The saturation field of the extended Hubbard model of poly(p-phenylene vinylene)

An infinite chain of C8H6 units is modelled by one π orbital on each of the sites A, B, C, D, E, F, G, L (carbon). Each cell's bonds, with the far end's cell offset in brackets, are of four types:
  α: G–L, with t = 2.6
  β: A–B, A–F, C–D, D–E, with t = 2.4
  γ: B–C, E–F, with t = 2.4
  δ: D–G, L–A(1), with t = 2.2
Coordination numbers are 3 for A and D, and 2 for B, C, E, F, G and L.

  H = Σ_bonds [−t T_ij + V q_i q_j] + Σ_sites (U/2) q_i²,

with T_ij = Σ_σ (c†_iσ c_jσ + h.c.) and q_i = n_i − 1. Here V = 1 and U = 5. Energies are in eV. There is n = 1 electron per site. A field adds −ω times the total Sᶻ. What is the least ω = ω_c at which the state with all spins up is a ground state?

Bounds are rounded outwards (lower ones down, upper ones up), and Lanczos's values of Δ up. Percentages come from the printed bounds.

A lower bound on ω_c. The polarized state cannot hop, and is an eigenstate of H with energy 0 per site. If one flipped spin changes H by Δ, a dilute gas of them wins for ω < −Δ. Apply 2 S⁻_A − S⁻_B + S⁻_C − 2 S⁻_D + S⁻_E − S⁻_F + S⁻_G − S⁻_L, summed over the cells R with phase exp(ikR) at k = 0. Lanczos's recursion from this state has the diagonal elements 0, 4, ≈4.9513, ≈5.0586, ≈4.8204 and squared couplings 1838/35, ≈31.199, ≈39.252, ≈20.975. Numbers marked ≈ are rounded from exact fractions, which the later steps use. Two vectors give Δ = 2 − √(4 + 1838/35) ≤ −5.5175, and further ones −6.6236, −7.0346 and −7.1245.
A larger basis has every configuration, up to translation, that H reaches in a few steps from a flip within one site. With 140 of them, the lowest Δ is about −7.170 at k = 0, −7.164 at π/6, −7.145 at π/3, −7.117 at π/2, −7.082 at 2π/3, −7.052 at 5π/6 and −7.039 at π. At k = 0 the proved bounds are:
steps | configurations | ω_c is at least
1 | 26 | 5.5457
2 | 50 | 6.6296
3 | 74 | 7.0678
4 | 94 | 7.1397
6 | 140 | 7.1704
9 | 202 | 7.1750
12 | 268 | 7.1752
The flip can also fall apart. A hole at k = 0 changes H by at most −2.9589, and a distant down electron at k = 0 by at most −2.9589, so ω_c ≥ 5.9178, which is no better.

An upper bound. Spread the terms of one cell of H − ωSᶻ over equivalent places in a cluster operator h, or in several (I, II, …). The whole is then a positive sum of symmetric copies of these, so if all spins up is lowest in each, it is an exact ground state. The table has the least ω for which this was proved, with each type of term's total shared equally and with the shares optimized. In equal sharing, each of several clusters counts once for every symmetric copy that it has per cell. The equivalent sites are A ~ D, B ~ C ~ E ~ F and G ~ L. Sites are named by position, so B1 is site B of cell 1.
row | sites | bonds | equal weights | optimized | excess over 7.1752 | seconds
(a) | G0 L0; B0 C0; A0 B0; D0 G0 | 1α; 1γ; 1β; 1δ | 10.530 | 9.580 | 34% | 0.3
(b) | A0 B0 C0; D0 G0 L0 | 1β 1γ; 1α 1δ | 11.177 | 8.580 | 20% | 0.3
(c) | C0 D0 G0 L0; A0 B0 C0 F0 | 1α 1β 1δ; 2β 1γ | 9.964 | 8.172 | 14% | 0.6
(d) | C0 D0 G0 L0; A0 B0 C0 D0 | 1α 1β 1δ; 2β 1γ | 10.718 | 8.094 | 13% | 0.6
(e) | B0 C0 D0 G0 L0 | 1α 1β 1γ 1δ | 10.116 | 7.995 | 11% | 0.5
(f) | B0 C0 D0 E0 G0 L0 | 1α 2β 1γ 1δ | 8.819 | 7.700 | 7.3% | 1
(g) | B0 C0 D0 E0 F0 G0 L0 | 1α 2β 2γ 1δ | 9.502 | 7.543 | 5.1% | 3

Row (a), with sites numbered from 1 as listed, has bonds α 12 in I, γ 12 in II, β 12 in III and δ 12 in IV. At ω = 9.59, take
  h on I = −2.6 T_12 + 1.022(q_1² + q_2²)/2 + q_1 q_2 − 10.388(Sᶻ_1 + Sᶻ_2)/2.
  h on II = −4.8 T_12 + 2.041(q_1² + q_2²)/2 + 2 q_1 q_2 − 19.179(Sᶻ_1 + Sᶻ_2)/2.
  h on III = −9.6 T_12 + 3.541 q_1² + 7.959 q_2² + 4 q_1 q_2 − 13.152 Sᶻ_1 − 19.181 Sᶻ_2.
  h on IV = −4.4 T_12 + 1.459 q_1² + 3.978 q_2² + 2 q_1 q_2 − 6.028 Sᶻ_1 − 8.792 Sᶻ_2.
All spins up has −5.194, −9.5895, −16.1665 and −7.41. With Sᶻ lower by ½, 1, 3/2, … the lowest levels exceed that by about 0.51, 0.005, 5.70, 10.39 on I; 1.02, 0.01, 10.60, 19.18 on II; 3.54, 0.02, 20.37, 32.33 on III; 1.61, 0.008, 9.40, 14.82 on IV. So ω_c ≤ 9.59. The table's 9.580 has a separate certificate, not shown, with less rounded coefficients.

Row (b) has bonds β 12, γ 23 in I and α 23, δ 12 in II. At ω = 8.58, take
  h on I = −9.6 T_12 − 4.8 T_23 + 3.519 q_1² + 11.035 q_2² − 1.035 q_3² + 4 q_1 q_2 + 2 q_2 q_3 − 11.767 Sᶻ_1 − 26.928 Sᶻ_2 − 7.392 Sᶻ_3.
  h on II = −2.6 T_23 − 4.4 T_12 + 1.481 q_1² + 5.294 q_2² − 0.294 q_3² + q_2 q_3 + 2 q_1 q_2 − 5.393 Sᶻ_1 − 13.129 Sᶻ_2 − 4.031 Sᶻ_3.
All spins up has −23.0435 and −11.2765. The levels exceed that by about 0.87, 0.001, 3.52, 8.09, 32.67, 46.09 on I; 0.58, 0.0005, 2.01, 4.21, 16.03, 22.55 on II. So ω_c ≤ 8.58.

Row (e) has bonds α 45, β 23, γ 12, δ 34. At ω = 8, take
  h = −2.6 T_45 − 9.6 T_23 − 4.8 T_12 − 4.4 T_34 + 5 q_3² + 0.332 q_1² + 9.668 q_2² + 5.642 q_4² − 0.642 q_5² + q_4 q_5 + 4 q_2 q_3 + 2 q_1 q_2 + 2 q_3 q_4 − 16 Sᶻ_3 − 6.925 Sᶻ_1 − 25.075 Sᶻ_2 − 12.245 Sᶻ_4 − 3.755 Sᶻ_5.
All spins up has −32. The levels exceed that by about 0.42, 0.009, 0.79, 2.22, 6.42, 9.91, 20.16, 25.93, 49.70, 64.00. So ω_c ≤ 8. The table's 7.995 has a separate certificate.

Row (f) has bonds α 56, β 23 34, γ 12, δ 35. At ω = 7.7, take
  h = −2.6 T_56 − 9.409 T_23 − 0.191 T_34 − 4.8 T_12 − 4.4 T_35 + 5 q_3² + 0.752 q_1² + 8.902 q_2² + 0.346 q_4² + 5.155 q_5² − 0.155 q_6² + q_5 q_6 − 0.568 q_2 q_3 + 4.568 q_3 q_4 + 2 q_1 q_2 + 2 q_3 q_5 − 15.4 Sᶻ_3 − 7.092 Sᶻ_1 − 23.376 Sᶻ_2 − 0.332 Sᶻ_4 − 11.674 Sᶻ_5 − 3.726 Sᶻ_6.
All spins up has −30.8. The levels exceed that by about 0.49, 0.001, 0.001, 0.40, 1.56, 2.64, 7.04, 10.25, 20.28, 26.16, 47.65, 61.60. So ω_c ≤ 7.7.

Row (g) is best, and equal weights reach only 8.819. Result: 7.1752 ≤ ω_c ≤ 7.543 eV. So no larger complex can lie more than 0.3678 per flip below the best of the trial states. The upper bound comes from row (g), by a separate certificate that is not shown.